Is there a bond in the 3dσg state of Be₂⁷⁺?

An electron in ℝ³ has H = −½Δ − 4/r_A − 4/r_B in atomic units, with A and B fixed R apart. In ξ = (r_A+r_B)/R and η = (r_B−r_A)/R, the level that becomes 3d in the united atom, 3dσg, has axial angular momentum m = 0, no node in ξ and 2 nodes in η. With its energy E(R), does W = E + 16/R have a well, or dip under its limit at infinite R?

Bounds are rounded outwards (lower ones down, upper ones up), with distances after "good to" rounded up. The percentage and the limit on t come from the printed numbers, and are rounded down.

At large R, 3dσg becomes the symmetric pair of n = 2 parabolic states with n₁ = 0, n₂ = 1, at −2. There W ≈ −2 + 12/R − 3/R² − 3/(2R³) (uncertified), which repels at long range through the charges 4 and 3 of the fragments.

With E = −2p²/R², 2r_Ar_B(H−E) is the sum of X = −∂(ξ²−1)∂ + p²(ξ²−1) − 8Rξ on ξ > 1 and Y = −∂(1−η²)∂ + p²(1−η²) on |η| < 1. X's lowest eigenvalue α and Y's third β grow with p and cancel at the level, so 3dσg lies above a trial energy exactly when α + β > 0 there. On Laguerre and Legendre series, X and Y are diagonal plus a sum of squares. Dropping the squares beyond a cut gives exact floors under α and β, and zeroing the coefficients beyond it gives ceilings. At R = 5.1, cuts at N Laguerre and L Legendre terms of the right parity give:
N | L | W ≥ | W ≤ | above −2?
2 | 3 | −0.38 | 0.27 | yes
2 | 4 | 0.08 | 0.17 | yes
2 | 5 | 0.15 | 0.17 | yes

By the virial theorem the product RE falls as R grows, with slope −⟨−½Δ⟩. So a floor under E at R keeps W ≥ −2 inwards as far as (RE + 16)/(−2). From R = 40:
E(40) ≥ −2.11, so RW ≥ 40×(−2.11) + 16 = −68.4, good to 34.2.
E(34.2) ≥ −2.12, so RW ≥ 34.2×(−2.12) + 16 = −56.504, good to 28.3.
E(28.3) ≥ −2.15, so RW ≥ 28.3×(−2.15) + 16 = −44.845, good to 22.5.
E(22.5) ≥ −2.19, so RW ≥ 22.5×(−2.19) + 16 = −33.275, good to 16.7.
E(16.7) ≥ −2.26, so RW ≥ 16.7×(−2.26) + 16 = −21.742, good to 10.9.
E(10.9) ≥ −2.4, so RW ≥ 10.9×(−2.4) + 16 = −10.16, good to 5.1.
E(5.1) ≥ −2.98, so RW ≥ 5.1×(−2.98) + 16 = 0.802, which isn't negative.
These 7 steps (20 ms) prove W ≥ −2 for all R ≤ 40. They exclude neither a well above −2 nor one beyond 40. The 12/R alone would allow steps of 12/2 ≈ 6; the first is 5.8, and the shortest but the last 5.8.

At R = 5.1, E ≤ −2.976 lies at least 0.976 under −2, which is at least 31.1% of the repulsion 16/5.1. Multiplying both charges by t and dividing R by t multiplies E by t² and the repulsion by t³, so 3dσg would dip under its limit for t < 0.311.